H₇⁶⁺ as a centred hexagon, lowest π state: a lower bound from the local energy, built term by term

An electron moves around these fixed nuclei, with positions (x, y, z) in bohr:
  1: charge 1 at (0, 0, 0)
  2: charge 1 at (7, 0, 0)
  3: charge 1 at (3.5, 6.06, 0)
  4: charge 1 at (−3.5, 6.06, 0)
  5: charge 1 at (−7, 0, 0)
  6: charge 1 at (−3.5, −6.06, 0)
  7: charge 1 at (3.5, −6.06, 0)
E is the lowest level that is odd in z. In atomic units, without the constant repulsion between the nuclei, H = −∇²/2 + V, where V is the sum over the nuclei of −(charge)/(distance from the nucleus). The lowest such state is χ = z times a positive function, as it has no nodes beyond those that its symmetry forces. Since ∇²χ = 0, ∇²(χf) = χΔf, where Δf = ∇²f + 2∇χ·∇f/χ.
A variational calculation with many Gaussians gives E ≈ −0.9227 (computed). The task is to prove a lower bound without a basis set.

Terms that are alike share a coefficient, and are written as sums:
  Σ is over all the nuclei
  Σ_A is over nucleus 1
  Σ_B is over nuclei 2, 3, 4, 5, 6 and 7
  Σ_K is over the pairs (1, 2), (1, 3), (1, 4), (1, 5), (1, 6) and (1, 7), 7.0 apart
  Σ_L is over the pairs (2, 3), (2, 7), (3, 4), (4, 5), (5, 6) and (6, 7), 7.0 apart
  Σ_T is over the triples (1, 2, 3), (1, 2, 7), (1, 3, 4), (1, 4, 5), (1, 5, 6) and (1, 6, 7)
Inside a sum, a, b and d are the electron's distances from the first, second and third nucleus. So |∇a| = 1 and Δa = 4/a, and c = ∇a·∇b is the cosine of the angle between the directions to the two nuclei. Also r² = x² + y² + z².

The local energy of φ = χ exp(−S) is
  W = Hφ/φ = V + ΔS/2 − |∇S|²/2.
For any state ψ of this symmetry, integration by parts gives ⟨ψ|H − W|ψ⟩ = ∫|∇ψ − ψ∇φ/φ|²/2 ≥ 0, so E ≥ inf W (Barta's inequality). Here S must be finite inside the region. It may have cusps, but no kink across a surface, which would add a delta function to W. W is concave in the coefficients of S, so optimizing them is a convex problem with one constraint for each configuration, and only a few constraints are active. Adding a multiple of f to S changes W at the rate Δf/2 − ∇S·∇f. It can raise the best bound by at most its coefficient times the sum of these rates, weighted by the active constraints' Lagrange multipliers. Limits are for ε → 0⁺. Where W diverges, the constraint is that its leading coefficient is not negative, and the rates are those of that coefficient. The rates use the printed coefficients. Multipliers and optimized values are only computed. The multipliers add up to 1, apart from those where W diverges, and negligible ones are left out. “Proved” means that W ≥ the bound was verified for all configurations by interval arithmetic on boxes, with 1/r as a coordinate far away, and with each pole bounded through its coefficient. Proved bounds are rounded down, and the gaps and their percentages come from the bounds and E as printed.

Start with S = α Σ_A(a) + β Σ_B(a), a product of orbitals on all the nuclei. W's poles at the nuclei must not be negative, so α ≥ 1/2 and β ≥ 1/2. But far away all the ∇a are parallel, so |∇S|² tends to at least 49/4, and the best bound is only −49/8. S needs each cusp only near its own nucleus.

Each new term comes from a scan of simple ones, with additive constants sized from the variational calculation. Every candidate in turn is added, with all the coefficients roughly optimized, and one is picked by how close its bound comes to the computed E, with a penalty for a long formula. The other candidates shown are sampled afterwards, favouring those that gain, but leaving out any that beat it or nearly tie. Pairs of the candidates shown are tried too, though some may be skipped. A pair is kept only if it looks clearly better than those tried that include the term picked and have no tiny coefficient. The search also tries dropping a term that it added earlier, or changing any additive constant in it. These tries are reported only when they are adopted.

Round 1. About 110 candidates are tried for a term γf, including these:
  f = Σ_A(√(30 + a²)), Δf = Σ_A(5/√(30 + a²) − a²/((30 + a²)√(30 + a²))).
  f = Σ_A(1/(30 + a²)), Δf = Σ_A(8a²/(30 + a²)³ − 10/(30 + a²)²).
  f = Σ_B(1/(3 + a²)), Δf = Σ_B(8a²/(3 + a²)³ − 10/(3 + a²)²).
  f = Σ_K(a/(3 + b)), Δf = Σ_K(4/(a(3 + b)) − 4a/(b(3 + b)²) − 2c/(3 + b)² + 2a/(3 + b)³).
  f = Σ_T(1/(a + b + d)).
  f = z²/√(30 + r²), Δf = −9z²/((30 + r²)√(30 + r²)) + 3r²z²/((30 + r²)²√(30 + r²)) + 6/√(30 + r²).
  f = ln(2 Σ_A(exp(−0.5a)) + Σ_B(exp(−0.5a))).
With all the coefficients optimized again:
  f | best γ | bound
  Σ_A(√(30 + a²)) | −2.7 | −1.081
  Σ_A(1/(30 + a²)) | no gain (meaning under about 1% of what is left to gain)
  Σ_B(1/(3 + a²)) | no gain
  Σ_K(a/(3 + b)) | −1.3 | −1.039
  Σ_T(1/(a + b + d)) | −50 | −1.200
  z²/√(30 + r²) | no gain
  ln(2 Σ_A(exp(−0.5a)) + Σ_B(exp(−0.5a))) | −1.0 | −0.938
Keep ln(2 Σ_A(exp(−0.5a)) + Σ_B(exp(−0.5a))), so that S = α Σ_A(a) + β Σ_B(a) + γ ln(2 Σ_A(exp(−0.5a)) + Σ_B(exp(−0.5a))).
With γ = −1.02, β = 0.093 and α = 0.033, E ≥ −0.9382 is proved, which leaves a gap of 0.016 to the computed E.
At the optimum, the active constraints are:
  (1) (0, 2.65, 2.44), 3.6 from nucleus 1: multiplier 0.93
  (2) (8.9, 0, 0), 1.9 from nucleus 2: multiplier 0.07
  (3) (ε, 0, 0), on nucleus 1: εW → 2α − 0.917γ − 1 (to three digits), multiplier 0.039

Round 2. About 100 candidates are tried for a term δf, including these:
  f = ln(0.5 Σ_A(exp(−a)) + Σ_B(exp(−a))).
  f = Σ_B(1/(10 + a²)), Δf = Σ_B(8a²/(10 + a²)³ − 10/(10 + a²)²).
  f = ln(0.5 Σ_A(exp(−0.6a)) + Σ_B(exp(−0.6a))).
  f = Σ_K(ab/(a + b)), Δf = Σ_K(4a/(b(a + b)) + 4b/(a(a + b)) + 2c/(a + b) − 2a(3 + c)/(a + b)² − 2b(3 + c)/(a + b)² + 4ab(1 + c)/(a + b)³).
  f = Σ_K(ln(3 + ab)), Δf = Σ_K(4a/(b(3 + ab)) + 4b/(a(3 + ab)) + 2c/(3 + ab) − a²/(3 + ab)² − b²/(3 + ab)² − 2abc/(3 + ab)²).
  f = ln(1.5 Σ_A(exp(−0.6a)) + Σ_B(exp(−0.6a))).
  f = Σ_K(ln(10 + ab)), Δf = Σ_K(4a/(b(10 + ab)) + 4b/(a(10 + ab)) + 2c/(10 + ab) − a²/(10 + ab)² − b²/(10 + ab)² − 2abc/(10 + ab)²).
With all the coefficients optimized again:
  f | rates at (1), (2), (3) | weighted sum | best δ | bound
  ln(0.5 Σ_A(exp(−a)) + Σ_B(exp(−a))) | 0.20, −0.043, −2.0 | 0.10 | 0.066 | −0.9327
  Σ_B(1/(10 + a²)) | 0.000046, 0.0043, 0 | 0.00034 | 1.5 | −0.9374
  ln(0.5 Σ_A(exp(−0.6a)) + Σ_B(exp(−0.6a))) | 0.0452, −0.00510, −1.02 | 0.0019 | no gain
  Σ_K(ab/(a + b)) | −0.23, −1.9, 12 | 0.12 | 0.010 | −0.9373
  Σ_K(ln(3 + ab)) | −0.20, −0.89, 28 | 0.84 | 0.0060 | −0.9362
  ln(1.5 Σ_A(exp(−0.6a)) + Σ_B(exp(−0.6a))) | 0.0550, 0.00153, −1.13 | 0.0072 | 0.97 | −0.9320
  Σ_K(ln(10 + ab)) | −0.13, −0.77, 8.4 | 0.15 | 0.017 | −0.9364
Keep ln(1.5 Σ_A(exp(−0.6a)) + Σ_B(exp(−0.6a))), so that S = α Σ_A(a) + β Σ_B(a) + γ ln(2 Σ_A(exp(−0.5a)) + Σ_B(exp(−0.5a))) + δ ln(1.5 Σ_A(exp(−0.6a)) + Σ_B(exp(−0.6a))).
With δ = 0.9, γ = −2.15, β = 0.08 and α = 0.038, E ≥ −0.9323 is proved, which leaves a gap of 0.0096.
At the optimum, the active constraints are:
  (1) (0.05, 0.83, 2.75), 2.9 from nucleus 1: multiplier 0.94
  (2) (4.2, 7.2, 0), 1.3 from nucleus 3: multiplier 0.06

Round 3. About 100 candidates are tried for a term ηf, including these:
  f = Σ_L(ln(a + b)), Δf = Σ_L(4/(a(a + b)) + 4/(b(a + b)) − 2(1 + c)/(a + b)²).
  f = z²/(10 + r²), Δf = 6/(10 + r²) − 18z²/(10 + r²)² + 8r²z²/(10 + r²)³.
  f = Σ_L((a − b)⁴), Δf = Σ_L(16(a − b)³/a − 16(a − b)³/b + 24(1 − c)(a − b)²).
  f = ln(Σ(1/(20 + a)²)), for which, with m for the sum, ∇m = Σ((−2/(20 + a)³)∇a), Δm = Σ(6/(20 + a)⁴ − 8/(a(20 + a)³)) and Δf = Δm/m − |∇m|²/m².
  f = Σ_A(ln(3 + a²)), Δf = Σ_A(10/(3 + a²) − 4a²/(3 + a²)²).
  f = Σ_A(ln(3 + a)), Δf = Σ_A(4/(a(3 + a)) − 1/(3 + a)²).
  f = Σ_L(ln(30 + ab)), Δf = Σ_L(4a/(b(30 + ab)) + 4b/(a(30 + ab)) + 2c/(30 + ab) − a²/(30 + ab)² − b²/(30 + ab)² − 2abc/(30 + ab)²).
With all the coefficients optimized again:
  f | rates at (1), (2) | weighted sum | best η | bound
  Σ_L(ln(a + b)) | −0.020, −0.21 | −0.031 | −0.15 | −0.9288
  z²/(10 + r²) | −0.11, 0.038 | −0.10 | −0.070 | −0.9278
  Σ_L((a − b)⁴) | 8.7, −1900 | −110 | −0.000028 | −0.9299
  ln(Σ(1/(20 + a)²)) | 0.0013, 0.017 | 0.0022 | 2.5 | −0.9289
  Σ_A(ln(3 + a²)) | −0.022, −0.18 | −0.031 | −0.23 | −0.9276
  Σ_A(ln(3 + a)) | −0.0079, −0.067 | −0.011 | −0.20 | −0.9305
  Σ_L(ln(30 + ab)) | −0.0056, −0.18 | −0.016 | −0.26 | −0.9292
Keep Σ_A(ln(3 + a²)), so that S = α Σ_A(a) + β Σ_B(a) + γ ln(2 Σ_A(exp(−0.5a)) + Σ_B(exp(−0.5a))) + δ ln(1.5 Σ_A(exp(−0.6a)) + Σ_B(exp(−0.6a))) + η Σ_A(ln(3 + a²)).
With η = −0.22, δ = 1.1, γ = −2.52, β = 0.0676 and α = 0.129, E ≥ −0.9279 is proved, which leaves a gap of 0.0052.
At the optimum, the active constraints are:
  (1) (1.9, 3.3, 2.6), 4.1 from nucleus 3: multiplier 0.41
  (2) (0, 2.2, 2.9), 3.6 from nucleus 1: multiplier 0.32
  (3) (0, 0, 1.8), 1.8 from nucleus 1: multiplier 0.23
  (4) (4.7, 8.1, 0), 2.4 from nucleus 3: multiplier 0.04

Round 4. About 90 candidates are tried for a term ζf, including these:
  f = Σ_T(ln(a + b + d)).
  f = ln(Σ(1/(5 + a))), for which, with m for the sum, ∇m = Σ((−1/(5 + a)²)∇a), Δm = Σ(2/(5 + a)³ − 4/(a(5 + a)²)) and Δf = Δm/m − |∇m|²/m².
  f = Σ_K((a − b)⁴), Δf = Σ_K(16(a − b)³/a − 16(a − b)³/b + 24(1 − c)(a − b)²).
  f = Σ_K((a − b)²), Δf = Σ_K(20 − 8a/b − 8b/a − 4c).
  f = Σ_K(ab/(a + b)).
  f = ln(0.7 Σ_A(exp(−0.6a)) + Σ_B(exp(−0.6a))).
With all the coefficients optimized again:
  f | rates at (1), (2), (3), (4) | weighted sum | best ζ | bound
  Σ_T(ln(a + b + d)) | −0.056, −0.069, 0.22, −0.43 | −0.012 | −0.037 | −0.9274
  ln(Σ(1/(5 + a))) | 0.0025, 0.0067, −0.016, 0.041 | 0.0011 | 1.2 | −0.9266
  Σ_K((a − b)⁴) | 58, 410, 160, −910 | 160 | 0.0000049 | −0.9272
  Σ_K((a − b)²) | 4.8, 8.0, −15, −9.3 | 0.71 | 0.00085 | −0.9273
  Σ_K(ab/(a + b)) | −0.407, −0.452, 1.55, −2.08 | −0.038 | −0.010 | −0.9274
  ln(0.7 Σ_A(exp(−0.6a)) + Σ_B(exp(−0.6a))) | 0.00454, 0.0936, −0.183, 0.119 | −0.0055 | −0.022 | −0.9276
Keep ln(Σ(1/(5 + a))), so that S = α Σ_A(a) + β Σ_B(a) + γ ln(2 Σ_A(exp(−0.5a)) + Σ_B(exp(−0.5a))) + δ ln(1.5 Σ_A(exp(−0.6a)) + Σ_B(exp(−0.6a))) + η Σ_A(ln(3 + a²)) + ζ ln(Σ(1/(5 + a))).
With ζ = 1.2, η = −0.1, δ = 1.2, γ = −2.72, β = 0.0916 and α = 0.0393, E ≥ −0.9267 is proved, which leaves a gap of 0.0040.
At the optimum, the active constraints are:
  (1) (1.9, 3.3, 2.3), 3.9 from nucleus 3: multiplier 0.47
  (2) (0, 2, 3.2), 3.8 from nucleus 1: multiplier 0.38
  (3) (0, 0, 1.3), 1.3 from nucleus 1: multiplier 0.12
  (4) (5, 8.6, 0), 2.9 from nucleus 3: multiplier 0.03

Round 5. About 80 candidates are tried for a term κf, including these:
  f = ln(0.5 Σ_A(exp(−0.5a)) + Σ_B(exp(−0.5a))).
  f = Σ_T(1/(a + b + d)).
  f = ln(0.5 Σ_A(exp(−a)) + Σ_B(exp(−a))).
  f = Σ_K((a − b)²/(a + b)²), Δf = Σ_K(8(a − b)/(a(a + b)²) − 8(a − b)/(b(a + b)²) + 4(1 − c)/(a + b)² − 8(a − b)²/(a(a + b)³) − 8(a − b)²/(b(a + b)³) + 12(1 + c)(a − b)²/(a + b)⁴).
  f = Σ_L(ln(30 + (a − b)²)), Δf = Σ_L(8(a − b)/(a(30 + (a − b)²)) − 8(a − b)/(b(30 + (a − b)²)) + 4(1 − c)/(30 + (a − b)²) + 8(a − b)²(c − 1)/(30 + (a − b)²)²).
One more from the sample is left out, because its weighted sum of rates is unreliable.
With all the coefficients optimized again:
  f | rates at (1), (2), (3), (4) | weighted sum | best κ | bound
  ln(0.5 Σ_A(exp(−0.5a)) + Σ_B(exp(−0.5a))) | −0.040, 0.087, −0.26, 0.20 | −0.011 | −0.064 | −0.9261
  Σ_T(1/(a + b + d)) | 0.0011, 0.0075, −0.025, 0.016 | 0.00085 | 0.24 | −0.9264
  ln(0.5 Σ_A(exp(−a)) + Σ_B(exp(−a))) | −0.078, 0.26, −0.91, 0.36 | −0.036 | −0.037 | −0.9259
  Σ_K((a − b)²/(a + b)²) | 0.10, 0.16, −1.1, 0.057 | −0.022 | −0.0056 | −0.9265
  Σ_L(ln(30 + (a − b)²)) | −0.125, 0.0654, 0.193, −0.186 | −0.016 | −0.015 | −0.9264
Keep ln(0.5 Σ_A(exp(−a)) + Σ_B(exp(−a))), so that S = α Σ_A(a) + β Σ_B(a) + γ ln(2 Σ_A(exp(−0.5a)) + Σ_B(exp(−0.5a))) + δ ln(1.5 Σ_A(exp(−0.6a)) + Σ_B(exp(−0.6a))) + η Σ_A(ln(3 + a²)) + ζ ln(Σ(1/(5 + a))) + κ ln(0.5 Σ_A(exp(−a)) + Σ_B(exp(−a))).
With κ = −0.04, ζ = 1.5, η = −0.1, δ = 1.7, γ = −3.283, β = 0.0916 and α = 0.0385, E ≥ −0.9261 is proved, which leaves a gap of 0.0034.

In all, S = 0.0385 Σ_A(a) + 0.0916 Σ_B(a) − 3.283 ln(2 Σ_A(exp(−0.5a)) + Σ_B(exp(−0.5a))) + 1.7 ln(1.5 Σ_A(exp(−0.6a)) + Σ_B(exp(−0.6a))) − 0.1 Σ_A(ln(3 + a²)) + 1.5 ln(Σ(1/(5 + a))) − 0.04 ln(0.5 Σ_A(exp(−a)) + Σ_B(exp(−a)))
gives E ≥ −0.9261. The gap is 0.37% of the binding energy, −E.